The transverse-field Ising model on a ring of 4 linked tetrahedra, at Γ = 4

With Pauli matrices on 16 sites, H = C − Γ Σ Xᵢ and C = Σ J ZᵢZⱼ over 28 bonds:
J = 1 on the path 1–2–…–16, 1–3, 1–4, 1–16, 2–4, 5–7, 5–8, 6–8, 9–11, 9–12, 10–12, 13–15, 13–16, 14–16
Bound the lowest energy E₀.

Bounds are rounded outwards (lower ones down, upper ones up), and the values g(b) are rounded down before they are summed. Errors come from the printed bounds.

C is least, −12, in 82 configurations, such as {1,2,5,6,9,10,13,14} down, which frustrates 1–2, 3–4, 5–6, 7–8, 9–10, 11–12, 13–14, 15–16. So −12 − 16×4 = −76 ≤ E₀ ≤ −64, the energy with every X = 1. Give each site half of its bonds' energy, of size at most ½Σ|J|. Xᵢ anticommutes with that, so E₀ ≥ −8×√(4² + 1.5²) − 8×√(4² + 2²) ≥ −69.954.

No off-diagonal element is positive, so E₀ ≥ min Hψ/ψ over configurations, for any ψ > 0 (Barta). Take ψ = r^(C/2) with r = 0.8955. If flipping site i raises C by 2bᵢ, then Hψ/ψ = Σ g(bᵢ) with g(b) = −b/2 − 4×0.8955ᵇ, which is at least −4.573 at b = 4, −4.373 at 3, −4.208 at 2, −4.082 at 1, −4 at 0, −3.967 at −1, −3.989 at −2, −4.071 at −3, −4.221 at −4. The worst configuration at 7 of the 20 values of C:
C | configurations | down spins of the worst | Hψ/ψ
−12 | 82 | {1,2,5,6,9,10,13,14} | 8g(2) + 8g(1) ≥ −66.32
−10 | 752 | {1,2,5,6,9,10,13} | g(4) + 6g(2) + 6g(1) + g(0) + 2g(−1) ≥ −66.247
−8 | 3084 | {1,2,5,6,9,13} | 2g(4) + 4g(2) + 4g(1) + 2g(0) + 4g(−1) ≥ −66.174
0 | 8400 | {1,2,5,6,9} | g(4) + 4g(2) + 4g(1) + 2g(−1) + 2g(−2) + 2g(−3) + g(−4) ≥ −66.008
8 | 2632 | {1,2,5,6} | 3g(2) + 4g(1) + g(0) + g(−2) + 4g(−3) + 3g(−4) ≥ −65.888
14 | 608 | {2,5} | g(4) + g(3) + g(0) + 3g(−1) + 2g(−2) + 4g(−3) + 4g(−4) ≥ −65.993
28 | 2 | {} | 8g(−3) + 8g(−4) ≥ −66.336
The other 13 values of C give at least −66.156, so Barta's bound is E₀ ≥ −66.336.

The eigenvector certifies −65.44943 ≤ E₀ ≤ −65.44942. It has mean X ≈ 0.98, and weight ≈ 0.0045 on the 82 minima of C. Optimized Barta and Rayleigh bounds, with sizes counted after symmetry, and errors from that upper end relative to the 1.44942 that it gains below −64:
  log ψ ∝ C (1 parameter, 0.1 s): −66.319 (60%) and −65.4430 (0.44%)
  a weight per bond (4 parameters, 0.1 s): −66.037 (41%) and −65.4459 (0.24%)
  + ZᵢZⱼ at distance 2 (6 parameters, 0.2 s): −65.598 (10%) and −65.44930 (<0.01%)
  + all ZᵢZⱼ (13 parameters, 0.4 s): −65.541 (6.3%) and −65.44935 (<0.01%)
  + any function of each bᵢ (16 parameters, 0.6 s): −65.4580 (0.59%) and −65.44942 (<0.01%)
Minimizing ⟨H⟩ subject only to ⟨O†O⟩ ≥ 0 needs no enumeration. It gives −65.469 (1.4%; 41 moments) with O spanned by 1 and single Paulis, −65.469 (1.4%; 95 moments, 0.1 s) with bond ZZ too and −65.44946 (<0.01%; 607 moments, 2 s) with all bond strings.

The two simple lower bounds at other fields, each retuned, with wC shared out among the sites and the rest bounded by C's minimum:
Γ | w | anticommutation ≥ | r | Barta ≥ | E₀ ≤
0.25 | 0.05 | −15.65 | 0.52 | −13.59 | −12.60
1 | 0.25 | −26.49 | 0.725 | −22.01 | −20.09
3 | 0.8 | −55.45 | 0.8682 | −50.93 | −49.83
10 | 1 | −162.48 | 0.9536 | −161.04 | −160.64